Onsager's bound for 50 line charges in a round harmonic trap

50 classical line charges (or point vortices) move in a plane: 15 of kind A (charge q = 1, stiffness s = 1), 25 of kind B (charge q = 3, stiffness s = 2) and 10 of kind C (charge q = 1, stiffness s = 8). A pair at distance r has the energy −qq′ ln r, and the trap gives each particle qsρ²/2, where ρ is its distance from the centre. Enclose the lowest energy E₀.

Bounds are rounded outwards (lower ones down, upper ones up). Percentage gaps come from the printed bounds.

Onsager's idea is to smear each charge over a disc of radius a. By Newton's theorem that can only lower the repulsions, and it adds the self-energy q²(1/8 − ½ ln a). The result is a charged fluid, whose energy is convex in its density, so it can't lie below the fluid's equilibrium.

The fluid. A layer that encloses the charge y balances at ρ² = y/s, and adds (y/2)(1 − ln(y/s)) per unit charge, whose integral is y²(3/8 − ¼ ln(y/s)). Stiffer kinds lie inside, with empty gaps between them.
kind | y | ρ | energy
C | 0 to 10 | 0 to 1.118 | 31.92
B | 10 to 85 | 2.236 to 6.519 | −4060.43
A | 85 to 100 | 9.22 to 10 | −2447.76
The total is −6476.27.

Smearing also raises a particle's trap energy by (1/4)qsa². The two costs are least at a² = q/s, when the disc has the fluid's density, and then total q²(3/8 − ½ ln a). The table uses the unrounded a.
kind | a | cost each | cost in all
A | 1 | 0.375 | 5.63
B | 1.2247 | 2.4627 | 61.57
C | 0.3536 | 0.89486 | 8.95
Subtracting 76.15 gives E₀ ≥ −6552.42.

The best of 300 numerical descents gives −6552.42 ≤ E₀ ≤ −6548.06. Its particles lie at these ρ:
kind | fluid | crystal | 2a | median distance to the nearest particle of any kind
A | 9.22–10.00 | 15 at 9.59 | 2.00 | 3.96
B | 2.24–6.52 | 9 at 3.32, 16 at 5.38–5.52 | 2.45 | 2.12
C | 0.00–1.12 | 2 at 0.27, 8 at 0.80–0.85 | 0.71 | 0.58

Overlapping discs account for 4.2% of the gap (uncertified, from unrounded values): 39 BB pairs within 2.45, the closest at 2.11 (3.8%) and 13 CC pairs within 0.71, the closest at 0.53 (0.4%). The rest is the smeared crystal's energy above the fluid's. Relative to Σq² = 250, the gap is 1.7%. Other shapes, each at its best size, do no better:
smearing | lower bound | gap
hollow rings | −6564.5 | 6.6%
Gaussian clouds | −6557.24 | 3.7%
discs of one radius, 1.01 | −6568.8 | 8.3%